A donor in a parabolic well and a perpendicular magnetic field

The confinement has ω_z = 4, and B = 0.2 lies along z. In effective atomic units and without spin, H = ½(p + A)² + 8z² − 1/r, with A = (−0.1y, 0.1x, 0). Enclose E, the lowest level with L_z = m = −2 and odd parity under z → −z, in the 3D continuum.

Bounds, including intermediate ones, are rounded outwards (lower ones down, upper ones up), and each ε up to which W ≥ 0 is proved is rounded down. Gaps and percentages come from the printed numbers.

In this sector H = H₀ − 1/r with H₀ = ½p² + 0.005ρ² + 8z² − 0.2, where ρ² = x² + y². Its transverse frequency is 0.1. Its spectrum in the sector starts at E₀ = 3·0.1 + 1.5·4 − 0.2 = 6.1.

Dropping the harmonic terms leaves the Coulomb level n = 4, so E ≥ −1/32 − 0.2. By the diamagnetic inequality in the half-space z > 0, 0.095(p + A)² − 1/r ≥ −0.125/0.19. The rest of H is at least 5.4809, so E ≥ 4.8230. The tangent 0.005ρ² ≥ 0.1833 − 1.68/ρ² turns |m| = 2 into 0.8 and n into 2.8, so dropping the well in z, E ≥ −0.0805. Giving 0.0485p² to the attraction puts its level n = 4 at −0.03125/0.097. Then H₀ − 0.0485p² starts at 6.3·√0.903 − 0.2 ≥ 5.7866. Together, E ≥ 5.4644. From above, the trial function r³ e^(−λr) with nℓ = 4f has ⟨H⟩ = 0.5λ² − 0.25λ − 0.2 + 60.075/λ², and λ = 3.4 gives E ≤ 9.9268.

To prove E ≥ ε, show that H − ε has no negative eigenvalue. For a share t of the kinetic energy, write H − ε = [t(p² + λ²)/2 − 1/r] + W. The bracket is diagonal in the Sturmians, which are Coulomb functions with the common exponent λ and ⟨1/r⟩ = 1. Its entries are tλn − 1, with n = radial nodes + ℓ + 1, so only the first few are negative. If W ≥ 0, then W ≥ WP(PWP)⁻¹PW for any projector P (Aronszajn), and with P on a few Sturmians that leaves a finite matrix. For one function φ, with w = ⟨s, Wφ⟩ on each Sturmian s, the determinant changes sign, so that one negative eigenvalue is lifted, if ⟨φ, Wφ⟩ + Σw²/(tλn − 1) < 0. Sturmians left out of a table have w = 0.

Take t = 0.06, λ = 3.5 and ε = 5.54. Then H₀ − 0.03p² starts at 6.3·√0.94 − 0.2 ≥ 5.9080. That is at least ε + tλ²/2 = 5.9075, so W ≥ 0. For the single Sturmian φ with nℓ = 4f,
  Wφ = [13.16/r − 11.865 + 0.005ρ² + 8z²]φ.
The table has each operator's element between s and φ at λ = 1. By scaling, w is their sum with the weights −11.865/3.5 = −3.39, 0.005/3.5³ ≈ 1.1662e-4 and 8/3.5³ ≈ 0.18659, plus 13.16 for s = φ.
s (nℓ) | overlap | ρ² | z² | w | tλn − 1 | w²/(tλn − 1)
4f | 4 | 60 | 30 | 5.205 | −0.16 | −169.3
5f | −√2 | −45√2 | −45√2/2 | −1.150 | 0.05 | 26.45
6f | 0 | 30 | 15 | 2.802 | 0.26 | 30.20
6h | 0 | −12√5 | 12√5 | 5.004 | 0.26 | 96.31
7f | 0 | −√30 | −√30/2 | −0.5116 | 0.47 | 0.5569
7h | 0 | 2√15 | −2√15 | −1.444 | 0.47 | 4.436
The last column and ⟨φ, Wφ⟩ = 5.205 add up to −6.1 < 0. That lifts the bracket's only negative entry, so E ≥ 5.54.

Now P takes all Sturmians with n ≤ N. The upper bound is Rayleigh–Ritz's in the same shells, with its own λ, and both are checked in interval arithmetic.
N | functions | λ | t | lower | upper | gap/binding | seconds, given λ
4 | 1 | 3.5 | 0.06 | 5.54 | 10.0 | 19 | 0.01
5 | 2 | 2.9 | 0.069 | 5.58 | 9.6 | 17 | 0.01
6 | 4 | 4 | 0.042 | 5.63 | 8.0 | 10 | 0.03
8 | 9 | 4 | 0.037 | 5.68 | 7.1 | 6.1 | 0.02
10 | 16 | 5 | 0.024 | 5.72 | 6.65 | 4.0 | 0.02
13 | 30 | 4 | 0.03 | 5.76 | 6.39 | 2.7 | 0.03
17 | 56 | 5 | 0.019 | 5.800 | 6.13 | 1.4 | 0.03
23 | 110 | 5 | 0.017 | 5.833 | 5.968 | 0.58 | 0.06
31 | 210 | 6 | 0.0115 | 5.855 | 5.894 | 0.17 | 0.2
43 | 420 | 6 | 0.011 | 5.8659 | 5.8705 | 0.020 | 0.3
54 | 676 | 8 | 0.0066 | 5.86782 | 5.86821 | 0.0017 | 1
The binding energy obeys 0.23179 ≤ E₀ − E ≤ 0.23218, and relative gaps use its lower end. The earlier lower bounds fall short of the best upper one by 2630% (free atom), 451% (diamagnetic inequality), 2570% (tangent), 174% (shared kinetic energy) and 142% (one-function projection).

Keeping only the lowest angular momenta, at N = 31 and the same λ, with t searched afresh:
max ℓ | its weight in ψ at N = 54 (uncertified) | lower | upper
3 | 0.1127 | 5.48 | 9.5
5 | 0.1739 | 5.59 | 7.8
7 | 0.1807 | 5.67 | 7.1
9 | 0.1563 | 5.71 | 6.63
11 | 0.1213 | 5.74 | 6.39

At N = 31 and λ = 6, a small t leaves more Sturmians with tλn < 1, and a large t makes W ≥ 0 fail sooner:
t | 1/(tλ) | W ≥ 0 is proved up to ε = | lower
0.001 | 167 | 6.0788 | none found
0.003 | 55.6 | 6.0365 | none found
0.006 | 27.8 | 5.9730 | 4.1
0.0115 | 14.5 | 5.8566 | 5.855
0.022 | 7.58 | 5.6343 | 5.634

The best Ritz function's moments (uncertified), with the first trial's in brackets, are ⟨1/r⟩ ≈ 0.260 (0.850), ⟨ρ²⟩ ≈ 20.2 (1.30) and ⟨z²⟩ ≈ 0.375 (0.649).

Other levels, bounded the same way:
sector | level | lower | upper | level − E ≥ | ≤
m = 0, even in z | 1 | 1.04229 | 1.04236 | −4.82592 | −4.82546
m = 0, odd in z | 1 | 5.36819 | 5.36820 | −0.50002 | −0.49962
m = −1, even in z | 1 | 1.73848 | 1.73856 | −4.12973 | −4.12926

Varying a factor on the confining frequencies:
factor | E₀ | binding at least | at most
0.3 | 1.9 | 0.22267 | 0.22268
0.7 | 4.3 | 0.22973 | 0.23020
1 | 6.1 | 0.23179 | 0.23218